15 repelling beads joined by 14 springs into a star with arms of 2, 2, 2, 2, 2 and 4 springs

Classical beads a to o move in a plane. Each of the springs ab, bc, cd, cf, ch, cj, cl, de, fg, hi, jk, lm, mn, no has the energy r²/2, and each of the 105 pairs of beads adds −ln r, r being their distance. Springs can cross. Enclose the lowest energy E₀.

Bounds are rounded outwards (lower ones down, upper ones up), the best c down, and energies in other dimensions up. Unless stated otherwise, gaps come from the printed bounds, and shares of the gap are rounded so that they add up.

For any w > 0, −ln r ≥ m(w) − wr²/2 with m = (1 + ln w)/2, and equality at w = 1/r². Giving each pair a weight w leaves Σ m(w) plus a quadratic form in the positions, with the matrix Ω = L − L(w), where L is the springs' graph Laplacian and L(w) that of the weights. So Ω ⪰ 0 proves E₀ ≥ Σ m(w).

Equal weights. The degrees are 1, 2, 6, 2, 1, 2, 1, 2, 1, 2, 1, 2, 2, 2, 1, and det(λ − L) = λ(λ² − 3λ + 1)⁴(λ⁶ − 16λ⁵ + 91λ⁴ − 236λ³ + 286λ² − 140λ + 15). Its lowest nonzero root, 0.14546, must cover the eigenvalue 15w of L(w), so w = 0.009697 (rounded down) and E₀ ≥ −190.89.

Paths. There are 14, 23, 32, 21, 10, 5 pairs at graph distances D = 1, 2, 3, 4, 5, 6. Try w = c/D². By Cauchy–Schwarz a pair's r² is at most D times the sum of r² along a shortest path, so it loads each spring there by c/D, shared equally among such paths. The loads, divided by c, are
cl: 1 + 6/2 + 11/3 + 11/4 + 10/5 + 5/6 = 13.25
lm: 1 + 2/2 + 7/3 + 11/4 + 10/5 + 5/6 = 9.9167
bc cd cf ch cj: 1 + 6/2 + 10/3 + 6/4 + 2/5 + 1/6 = 9.4
mn: 1 + 2/2 + 2/3 + 6/4 + 10/5 + 5/6 = 7
ab de fg hi jk: 1 + 1/2 + 5/3 + 5/4 + 1/5 + 1/6 = 4.7833
no: 1 + 1/2 + 1/3 + 1/4 + 5/5 + 5/6 = 3.9167
Loads up to 1 keep Ω ⪰ 0, so c ≈ 0.07547. The unrounded c gives m ≈ −0.7920, −1.4851, −1.8906, −2.1783, −2.4014, −2.5838 and E₀ ≥ −188.43. Testing Ω directly allows c = 0.1273, for −160.98.

Free weights. E is convex in the Gram matrix of the beads, so its minimum in 14 dimensions is easy to find, and its unrounded distances give the best w, here rounded down.
pairs | D | r | w | m | r in 2D
ab de fg hi jk | 1 | 1.946 | 0.263 | −0.1678 | 1.89–2.04
bc cd cf ch cj | 1 | 3.070 | 0.106 | −0.6222 | 2.75–3.15
cl | 1 | 4.243 | 0.0555 | −0.9457 | 4.39
lm | 1 | 3.356 | 0.0887 | −0.7112 | 3.43
mn | 1 | 2.588 | 0.149 | −0.4519 | 2.62
no | 1 | 1.727 | 0.335 | −0.0468 | 1.74
ac ce cg ci ck | 2 | 5.016 | 0.0397 | −1.1132 | 4.63–5.19
bd bf bh bj df dh dj fh fj hj | 2 | 4.644 | 0.0463 | −1.0363 | 2.90–5.85
bl dl fl hl jl | 2 | 5.916 | 0.0285 | −1.2789 | 4.12–7.54
cm | 2 | 7.599 | 0.0173 | −1.5285 | 7.82
ln | 2 | 5.944 | 0.0283 | −1.2824 | 6.05
mo | 2 | 4.315 | 0.0537 | −0.9622 | 4.36
ad af ah aj be bg bi bk dg di dk ef eh ej fi fk gh gj hk ij | 3 | 6.238 | 0.0256 | −1.3326 | 3.95–7.87
al el gl il kl | 3 | 7.479 | 0.0178 | −1.5143 | 5.01–9.58
bm dm fm hm jm | 3 | 8.985 | 0.0123 | −1.6991 | 7.16–10.97
cn | 3 | 10.187 | 0.00963 | −1.8214 | 10.44
lo | 3 | 7.671 | 0.0169 | −1.5402 | 7.79
ae ag ai ak eg ei ek gi gk ik | 4 | 7.565 | 0.0174 | −1.5256 | 4.72–9.73
am em gm im km | 4 | 10.285 | 0.00945 | −1.8309 | 7.40–13.01
bn dn fn hn jn | 4 | 11.463 | 0.00761 | −1.9391 | 9.65–13.59
co | 4 | 11.913 | 0.00704 | −1.9781 | 12.18
an en gn in kn | 5 | 12.634 | 0.00626 | −2.0368 | 9.66–15.63
bo do fo ho jo | 5 | 13.139 | 0.00579 | −2.0758 | 11.34–15.33
ao eo go io ko | 6 | 14.247 | 0.00492 | −2.1572 | 11.24–17.37
Ω has the diagonal 0.487, 1.289, 5.182, 1.289, 0.487, 1.289, 0.487, 1.289, 0.487, 1.289, 0.487, 1.579, 1.583, 1.409, 0.534, and exact elimination finds only the positive pivots 0.487, 0.174, 1.17, 1.04, 0.003, 1.00, 0.002, 0.937, 0.002, 0.835, 0.002, 0.329, 0.211, 0.03. So E₀ ≥ −145.72. Weights of 14 digits (0.02 s) give −145.59, and with the best of 150 descents in 2D,
−145.59 ≤ E₀ ≤ −140.97.

Relative to the spring energy, which the virial theorem fixes at 52.5, the gap is 95% with equal weights, 90% with paths, 38% with the best c and 8.8% with free weights. The relaxed optimum spans 5 dimensions (numerically), with Σx² = 305, 39.4, 39.4, 39.4, 39.4 along its principal axes. The trial has Σx² = 372, 98.3. Of the gap, from unrounded values, 0.4% is the quadratic form Ω, and the tangents lose 99.6%, led by the rows of ad (27.3%), ae (18.2%) and bd (17.6%). The best energies found in 1D (−119.94) and in 3D (−144.23) obey the same bound.